Ground-state phase diagram of the hard-core lattice gas on the rectangular lattice

The infinite rectangular lattice consists of the integer points (x, y), with metric R² = x² + 2y². Each site has an occupation n = 0 or 1, and H = Σ V nᵢnⱼ − Σ μ nᵢ, counting each pair once, with couplings labelled by symmetry class. No two particles may form a pair of class 1 or 2.

class | R² | example | pairs per site
1 | 1 | (0,0) to (1,0) | 1
2 | 2 | (0,0) to (0,1) | 1
3 | 3 | (0,0) to (1,1) | 2
4 | 4 | (0,0) to (2,0) | 1
5 | 6 | (0,0) to (2,1) | 2

Bound the ground-state energy per site, E₀, for all real V₃, V₄, V₅ and μ.

With spatial averages θ = ⟨n⟩ and P = ⟨nᵢnⱼ⟩, the energy per site is E = −μθ + 2V₃P₃ + V₄P₄ + 2V₅P₅. An inequality that holds in every state of a small cluster can be averaged over all the cluster's symmetry images. That makes it a linear constraint on these moments in any configuration, periodic or not. Below, a, b, c, … are the values on a cluster's sites, in order, and brackets give the classes of their pairs.

On the triangle a (0,0), b (1,0), c (2,1) [ab excluded; bc in class 3; ac in 5], the integer N = a+b−c has ⟨N⟩ = θ and ⟨N²⟩ = 3θ − 2P₃ − 2P₅, so N(N−1) ≥ 0 gives L₁ = θ − P₃ − P₅ ≥ 0.
On the right triangle a (0,0), b (2,0), c (0,1) [ac excluded; ab in 4; bc in 5], (a−b+c)(a−b+c−1) ≥ 0 gives L₂ = θ − P₄ − P₅ ≥ 0.
On (0,0), (2,0), (1,1) [ac, bc in 3; ab in 4], (a+b−c)(a+b−c−1) ≥ 0 gives L₃ = θ − 2P₃ + P₄ ≥ 0.
On the rectangle a (0,0), b (1,0), c (0,1), d (1,1) [ab, ac, bd, cd excluded; ad, bc in 3], N = a+b+c+d has ⟨N⟩ = 4θ and ⟨N²⟩ = 4θ + 4P₃, so (N−1)(N−2) ≥ 0 gives L₄ = 1 − 4θ + 2P₃ ≥ 0.
On the rectangle a (0,0), b (2,0), c (0,1), d (2,1) [ac, bd excluded; ab, cd in 4; ad, bc in 5], N = a+b+c+d has ⟨N⟩ = 4θ and ⟨N²⟩ = 4θ + 4P₄ + 4P₅, so (N−1)(N−2) ≥ 0 gives L₅ = 1 − 4θ + 2P₄ + 2P₅ ≥ 0.
On a (0,0), b (1,0), c (2,0), d (0,1), e (1,1), f (2,1) [ab, ad, bc, be, cf, de, ef excluded; ae, bd, bf, ce in 3; ac, df in 4; af, cd in 5], N = a+b+c+d+e+f has ⟨N⟩ = 6θ and ⟨N²⟩ = 6θ + 8P₃ + 4P₄ + 4P₅, so (N−1)(N−2) ≥ 0 gives L₆ = 1 − 6θ + 4P₃ + 2P₄ + 2P₅ ≥ 0.

These, with the obvious P₃ ≥ 0, P₄ ≥ 0 and P₅ ≥ 0, enclose a polytope with 8 vertices. As E is linear, its least value at a vertex bounds E₀ from below.

vertex | k with Lₖ = 0 | θ | P₃ | P₄ | P₅ | E
I | 1, 2, 3 | 0 | 0 | 0 | 0 | 0
II | 1, 2, 3, 4, 5 | 1/2 | 1/2 | 1/2 | 0 | (2V₃ + V₄ − μ)/2
III | 1, 3, 4, 5, 6 | 1/3 | 1/6 | 0 | 1/6 | (V₃ + V₅ − μ)/3
IV | 3, 5, 6 | 1/4 | 1/8 | 0 | 0 | (V₃ − μ)/4
V | 2, 4, 6 | 1/4 | 0 | 1/4 | 0 | (V₄ − μ)/4
VI | 1, 2, 4, 6 | 1/4 | 0 | 0 | 1/4 | (2V₅ − μ)/4
VII | 4, 5, 6 | 1/3 | 1/6 | 1/6 | 0 | (2V₃ + V₄ − 2μ)/6
VIII | 6 | 1/6 | 0 | 0 | 0 | −μ/6

Periodic structures realize these:
I: the empty lattice.
II: particles only where x + y ≡ 0 mod 2 (2-site cell).
III: particles only where x − y ≡ 0 mod 3 (3-site cell).
IV: particles only where x − y ≡ 0 mod 4 (4-site cell).
V: particles only where 2x + y ≡ 0 mod 4 (4-site cell).
VI: particles only where x + 2y ≡ 0 mod 4 (4-site cell).
VII: particles only where x + 3y ≡ 0, 2 mod 6 (6-site cell).
VIII: particles only where 2x + 3y ≡ 0 mod 6 (6-site cell).

As all 8 are realized, the bound is always exact. A realized vertex is a ground state wherever no adjacent vertex (in brackets) is lower, for example:
VI: μ ≥ 2V₅ (I), 4V₃ + 2V₄ ≥ 2V₅ + μ (II), 4V₃ ≥ 2V₅ + μ (III), V₄ ≥ 2V₅ (V), μ ≥ 6V₅ (VIII).
VII: 4V₃ + 2V₄ ≥ μ (II), 2V₅ ≥ V₄ (III), μ ≥ V₃ + 2V₄ (IV), V₄ + μ ≥ 4V₃ (V).
VIII: μ ≥ 0 (I), 3V₃ ≥ μ (IV), 3V₄ ≥ μ (V), 6V₅ ≥ μ (VI).

The last table starts from the box in which each moment has its own range, and admits the Lₖ by cluster size. It counts the region's vertices and those that a structure realizes. The searches whose results were kept took 0.02 s, with candidate clusters and inequalities already listed.

inequalities | vertices | realized | relative volume
none | 16 | 1 | 1730
up to 3 sites | 7 | 1 | 126
up to 4 sites | 7 | 6 | 1.13
up to 6 sites | 8 | 8 | 1.00